Consistent marginals for the spin-1 XXZ asymmetric sawtooth chain

Each cell n ∈ ℤ has spins aₙ and bₙ of length 1 (ħ = 1), and

H = Σₙ [aˣₙbˣₙ + aʸₙbʸₙ + 0.25 aᶻₙbᶻₙ + 0.5 (bˣₙaˣₙ₊₁ + bʸₙaʸₙ₊₁) + 0.125 bᶻₙaᶻₙ₊₁ + 1.5 (aˣₙaˣₙ₊₁ + aʸₙaʸₙ₊₁) + 0.375 aᶻₙaᶻₙ₊₁].

Bound the ground-state energy per cell, e, by requiring a cluster's density matrix to look translation invariant.

Gaps and percentages come from the printed, rounded numbers, unless stated otherwise.

On the consecutive sites a₁, b₁, a₂, b₂, a₃ (written a₁…a₃), sharing each term equally among its copies gives

K = (1/2) (aˣ₁bˣ₁ + aʸ₁bʸ₁ + aˣ₂bˣ₂ + aʸ₂bʸ₂) + (1/8) (aᶻ₁bᶻ₁ + aᶻ₂bᶻ₂) + (1/4) (bˣ₁aˣ₂ + bʸ₁aʸ₂ + bˣ₂aˣ₃ + bʸ₂aʸ₃) + (1/16) (bᶻ₁aᶻ₂ + bᶻ₂aᶻ₃) + (3/4) (aˣ₁aˣ₂ + aʸ₁aʸ₂ + aˣ₂aˣ₃ + aʸ₂aʸ₃) + (3/16) (aᶻ₁aᶻ₂ + aᶻ₂aᶻ₃),

whose translates add up to H. The lowest sectors of K begin at −2.4791 for total Sᶻ = 0 (51 states), −2.434 for ±1 (45) and −2.260 for ±2 (30). So e ≥ −2.4791 (bounds are verified and rounded outwards). Averaged over translations, the true state has the same reduced density matrix (marginal) on a₁b₁a₂ and a₂b₂a₃, and minimizing ⟨K⟩ under that condition raises the bound to −2.3928. To see what matters, each row below requires one more operator to have the same mean on all its copies in the cluster. Each was picked for its gain and simplicity, from up to 13 tried at that step.

operator | copies' means in the previous optimal density matrix | e ≥ | part of the full gain so far | lost if only this row is dropped (from unrounded values)
aˣₙaˣₙ₊₁ + aʸₙaʸₙ₊₁ | −1.00, −1.21 | −2.4502 | 33% | 8%
(bᶻₙ)²(aᶻₙ₊₁)² | 0.23, 0.11 | −2.4390 | 46% | 3%
bᶻₙaᶻₙ₊₁ | 0.04, −0.11 | −2.4329 | 54% | 32%
aˣₙbˣₙ + aʸₙbʸₙ | −1.16, −1.07 | −2.4271 | 60% | 18%
{aₙ·aₙ₊₁, aₙ₊₁·bₙ} (anticommutator) | −2.44, −2.61 | −2.4171 | 72% | 8%
aᶻₙaᶻₙ₊₁ | −0.161, −0.194 | −2.4141 | 75% | 11%
(aᶻₙ)² | 0.527, 0.513, 0.448 | −2.4063 | 84% | 9%

The multipliers of these conditions add terms that cancel between translates. Rounded, they give the certificate

K′ = 0.1 (aˣ₁bˣ₁ + aʸ₁bʸ₁) + 0.9 (aˣ₂bˣ₂ + aʸ₂bʸ₂) + 0.125 aᶻ₁bᶻ₁ + 0.125 aᶻ₂bᶻ₂ + 0.25 (bˣ₁aˣ₂ + bʸ₁aʸ₂) + 0.25 (bˣ₂aˣ₃ + bʸ₂aʸ₃) + 0.4 bᶻ₁aᶻ₂ − 0.275 bᶻ₂aᶻ₃ + 0.4 (aˣ₁aˣ₂ + aʸ₁aʸ₂) + 1.1 (aˣ₂aˣ₃ + aʸ₂aʸ₃) + 0.6 aᶻ₁aᶻ₂ − 0.225 aᶻ₂aᶻ₃ + 0.1 (bᶻ₁)²(aᶻ₂)² − 0.1 (bᶻ₂)²(aᶻ₃)² + 0.1 {a₁·a₂, a₂·b₁} − 0.1 {a₂·a₃, a₃·b₂} + 0.1 (aᶻ₁)² + 0.1 (aᶻ₂)² − 0.2 (aᶻ₃)².

The lowest sectors of K′ begin at −2.40834 for total Sᶻ = 0, −2.40812 for ±1 and −2.348 for ±2. So e ≥ −2.4084. The last row's −2.4063 uses the multipliers before rounding, and the full −2.3928 uses all the conditions, in separate certificates.

Matrix-product states of bond dimension χ give e ≤ −2.287 (χ = 2), −2.316 (χ = 4), −2.320 (χ = 8) and −2.321 (χ = 16 to 32). The best product state found has −2.000, so the correlation energy is about 0.321. The table's three lower bounds impose no condition, equal means for the terms of H, and equal marginals. The gap from the third to −2.321 is given relative to the correlation energy.

best cluster tried of each length | states | no condition | terms of H | marginals | gap | time
a₁b₁a₂ | 27 | −2.700 | −2.700 | −2.680 | 112% | 0.4 s
a₁…b₂ | 81 | −2.692 | −2.642 | −2.641 | 99.7% | 0.1 s
a₁…a₃ | 243 | −2.4791 | −2.430 | −2.3928 | 22% | 0.3 s
a₁…b₃ | 729 | −2.473 | −2.414 | −2.391 | 22% | 1 s

Hence −2.391 ≤ e ≤ −2.321. The lower bound comes from the marginals on a₁…b₃, by a separate certificate that is not printed. On a₁…b₃, operators outside H close 25% of the gap left at −2.414.

uncertified mean (a selection) | optimum on 5 spins | on 6 | trial state
aˣₙbˣₙ + aʸₙbʸₙ | −1.133 | −1.130 | −1.129
aᶻₙbᶻₙ | −0.188 | −0.198 | −0.195
bˣₙaˣₙ₊₁ + bʸₙaʸₙ₊₁ | 0.947 | 0.926 | 0.863
bᶻₙaᶻₙ₊₁ | 0.010 | 0.018 | 0.031
aˣₙaˣₙ₊₁ + aʸₙaʸₙ₊₁ | −1.086 | −1.078 | −1.015
aᶻₙaᶻₙ₊₁ | −0.153 | −0.155 | −0.153
(bᶻₙ)²(aᶻₙ₊₁)² | 0.200 | 0.204 | 0.223
{aₙ·aₙ₊₁, aₙ₊₁·bₙ} | −2.503 | −2.490 | −2.387

The optimum has entropy 1.10 bits on a₁…a₃ but 1.95 on a₁b₁a₂, a drop that no translation-invariant state can have. On a₁…b₃ the drop is 1.7 bits.

With coefficient g on O = aᶻₙaᶻₙ₊₁, equal marginals within a₁…b₃ and freshly optimized trial states with χ ≤ 16 give:

g | e ≥ | e ≤ | product state | gap | ⟨O⟩ at the optimum | in the trial state
0.1875 | −2.363 | −2.294 | −2.000 | 23% | −0.146 | −0.137
0.375 | −2.391 | −2.321 | −2.000 | 22% | −0.155 | −0.153
0.5625 | −2.421 | −2.352 | −2.000 | 20% | −0.162 | −0.170
0.75 | −2.452 | −2.385 | −2.000 | 17% | −0.185 | −0.188
1.125 | −2.535 | −2.463 | −2.000 | 16% | −0.253 | −0.231